Two unequal rooms joined by three doors

The hard box 0 < x < 10, 0 < y < 11 has a thin hard wall at x = 6, open for 0 < y < 1, 3 < y < 6 and 8 < y < 10. Bound the lowest levels of the continuum −∇².

Bounds, including those on the lowest level's shift, are rounded outwards (lower ones down, upper ones up). Gaps, percentages and the shift come from the printed numbers.

Without the wall, the first levels are 221π²/12100 = 0.1803 and 521π²/12100 = 0.4250. With the doors shut, the first is 157π²/4356 = 0.355723. At energy E, the mode sin qy with q = mπ/11 has κ = √(q² − E), and with unit value at the wall and zero at both ends, its slope drops there by D = κ(coth 6κ + coth 4κ).

Weinstein's method lowers the levels by relaxing ψ = 0 on the wall to the single condition ∫gψ dy = 0. Take g = 1 on (1, 1.25), 2 on (1.25, 2.75), 11 on (2.75, 3), 12 on (6, 6.25), 4 on (6.25, 7.75), 6 on (7.75, 8), 3 on (10, 10.25) and 1 on (10.25, 11), so that G = ∫g sin qy dy = [cos(q) + cos(5q/4) + 9 cos(11q/4) − 11 cos(3q) + 12 cos(6q) − 8 cos(25q/4) + 2 cos(31q/4) − 6 cos(8q) + 3 cos(10q) − 2 cos(41q/4) − cos(11q)]/q. At E = 0.313:

m | κ | D | G | G²/D ≤
1 | 0.48107i | −2.022 | 13.502 | −90.16
2 | 0.1152 | 0.4598 | −1.890 | 7.77
3 | 0.6489 | 1.306 | 1.958 | 2.94
4 | 0.99603 | 1.9928 | 8.7354 | 38.30
5 | 1.314 | 2.628 | −2.465 | 2.32
6 | 1.6197 | 3.239 | −8.070 | 20.11
7 | 1.9193 | 3.839 | 1.451 | 0.55
8 | 2.215 | 4.430 | −1.156 | 0.31
9 | 2.509 | 5.018 | 1.392 | 0.39
10 | 2.8007 | 5.601 | −0.541 | 0.06

The later terms add at most 17.24, for a total of at most −0.17. A negative total means that the constraint removes the one level below E, so λ₁ ≥ 0.313. From above, let ψ solve −∇²ψ = Eψ in each room. Across the doors it is piecewise linear, with 0 at the ends and 0 at 0.5, 4 at 3.5, 6 at 4.5, 5 at 5.5, 2 at 8.5, 2 at 9 and 1 at 9.5. Its transform is F = [−8 sin(3q) + 6 sin(7q/2) + 3 sin(9q/2) + 9 sin(11q/2) − 10 sin(6q) − 4 sin(8q) + 4 sin(17q/2) + 2 sin(9q) − 2 sin(10q)]/q². At E = 0.321:

m | κ | D | F | F²D ≤
1 | 0.489319i | −2.5445 | 13.4374 | −459.4
2 | 0.07258 | 0.4341 | 3.802 | 6.3
3 | 0.6427 | 1.294 | −4.998 | 32.4
4 | 0.9920 | 1.985 | −9.472 | 178.1
5 | 1.311 | 2.622 | 1.937 | 9.9
6 | 1.617 | 3.234 | 6.354 | 130.6
7 | 1.917 | 3.834 | −0.552 | 1.2
8 | 2.2134 | 4.427 | −0.370 | 0.7
9 | 2.507 | 5.014 | −1.220 | 7.5
10 | 2.799 | 5.598 | 0.380 | 0.9

The later terms add at most 88.3, for a total of at most −3.5. This has the sign of ∫|∇ψ|² − Eψ², so λ₁ ≤ 0.321. With several functions of each kind the sums become matrices, whose negative eigenvalues count the levels. The first row below starts afresh, with a constant g on each piece of wall and a single hat function in each door, and later rows subdivide these, most finely near the wall's tips.

functions g, ψ | λ₁ | λ₂ | λ₃ | λ₄ | λ₁'s gap/shift | time
3, 3 | 0.304 to 0.329 | 0.530 to 0.577 | 0.587 to 0.619 | 0.793 to 0.873 | 64% | 0.1 s
15, 12 | 0.3147 to 0.3186 | 0.5585 to 0.5639 | 0.5965 to 0.6023 | 0.8412 to 0.8510 | 10% | 0.2 s
26, 25 | 0.31606 to 0.31704 | 0.5604 to 0.5618 | 0.5984 to 0.6000 | 0.8447 to 0.8474 | 2.5% | 0.2 s
53, 54 | 0.316472 to 0.316560 | 0.5609 to 0.5612 | 0.5991 to 0.5993 | 0.8458 to 0.8461 | 0.22% | 0.6 s

The shift of λ₁ from the shut room is 0.03916 to 0.03926, and the table divides by the first. That is 22% of what removing the wall would give, with 55% of it open.